Particular solutions in a convex pentagon

The vertices are A(0, 0), B(4, 0), C(9, 4), D(4, 4) and E(0, 2), anticlockwise. Enclose the lowest eigenvalues of the continuum −∇² with hard walls.

Bounds are rounded outwards (lower ones down, upper ones up), and the relative error ε is rounded up.

In polar coordinates about a corner, with θ = 0 on the next side and continuous across the polygon, write [ν] = J_ν(1.09r) sin νθ. If ν is a multiple of 180°/angle, this vanishes on both adjacent sides. The sum u of the terms below solves −∇²u = 1.09²u exactly, and is fitted to be small on the walls. Every fit starts from an accurate finite-element estimate of the level.

corner | angle | terms | r, θ at (3.5, 2) | value there
A | 90° | −1.17[2] − 1.06[4] | 4.031, 29.7° | −0.565
B | 141.34° | 1.45[1.274] − 0.29[2.547] − 0.21[3.821] + 1.07[5.094] | 2.062, 65.4° | 0.778
C | 38.66° | −1.56[4.656] | 5.852, 20.0° | −0.581
D | 153.43° | 1.31[1.173] + 0.24[2.346] + 0.38[3.519] − 0.53[4.693] − 0.14[5.866] | 2.062, 49.4° | 0.694
E | 116.57° | 0.55[1.544] − 1.42[3.088] + 0.02[4.633] | 3.500, 90.0° | 0.673

side | u at its midpoint, corner by corner | proved bound on its size along the side
AB | 0.1051 − 0.0657 − 0.0434 = −0.0040 | 0.013
BC | 0.1154 + 0.1795 − 0.2907 = 0.0042 | 0.0092
CD | 0.1772 − 0.0186 − 0.1690 = −0.0104 | 0.015
DE | −0.2077 + 0.3738 − 0.1583 = 0.0078 | 0.0081
EA | −0.2312 + 0.4033 − 0.1691 = 0.0030 | 0.0073

On the disc of radius 1.55 about (3.5, 2), the angular mean of u is 0.999 J₀(1.09r), whose square integrates to 0.999²π×1.55²(J₀² + J₁²), with J₀ = 0.404 and J₁ = 0.577 at the rim. So ‖u‖ ≥ 1.93. Then ε = (wall maximum)√area/‖u‖ ≤ 0.015√22/1.93 ≤ 0.037, and Moler–Payne puts a level between 1.09²/(1 ± ε), in [1.145, 1.234]. It is λ₁, since finite elements prove λ₂ ≥ 2.01. Longer sums, with the wavenumber refitted, give:

terms | relative error ε | lower | upper | time
16 | 0.035 | 1.155 | 1.239 | 0.1 s
24 | 0.00095 | 1.1956 | 1.1979 | 0.2 s
32 | 8.3×10⁻⁵ | 1.19666 | 1.19686 | 0.2 s
40 | 3.2×10⁻⁶ | 1.1967561 | 1.1967639 | 0.2 s
48 | 4.7×10⁻⁷ | 1.1967594 | 1.1967606 | 0.3 s

With one corner left out and all 32 terms placed at the others, ε is 0.042 without B (ν = 1.274), 0.039 without D (ν = 1.173), 0.0066 without E (ν = 1.544), 0.00025 without A (ν = 2) and 3.0×10⁻⁵ without C (ν = 4.656).

Higher levels are enclosed in the same way, and numbered by finite-element bounds on their neighbours.

level | the one before ≤ | the next ≥ | ε, 48 terms | enclosure
2 | 1.20 | 2.96 | 1.5×10⁻⁶ | 2.0274265 to 2.0274327
3 | 2.03 | 3.88 | 5.4×10⁻⁶ | 3.003166 to 3.003199
4 | 3.01 | 4.17 | 9.9×10⁻⁶ | 3.938388 to 3.938467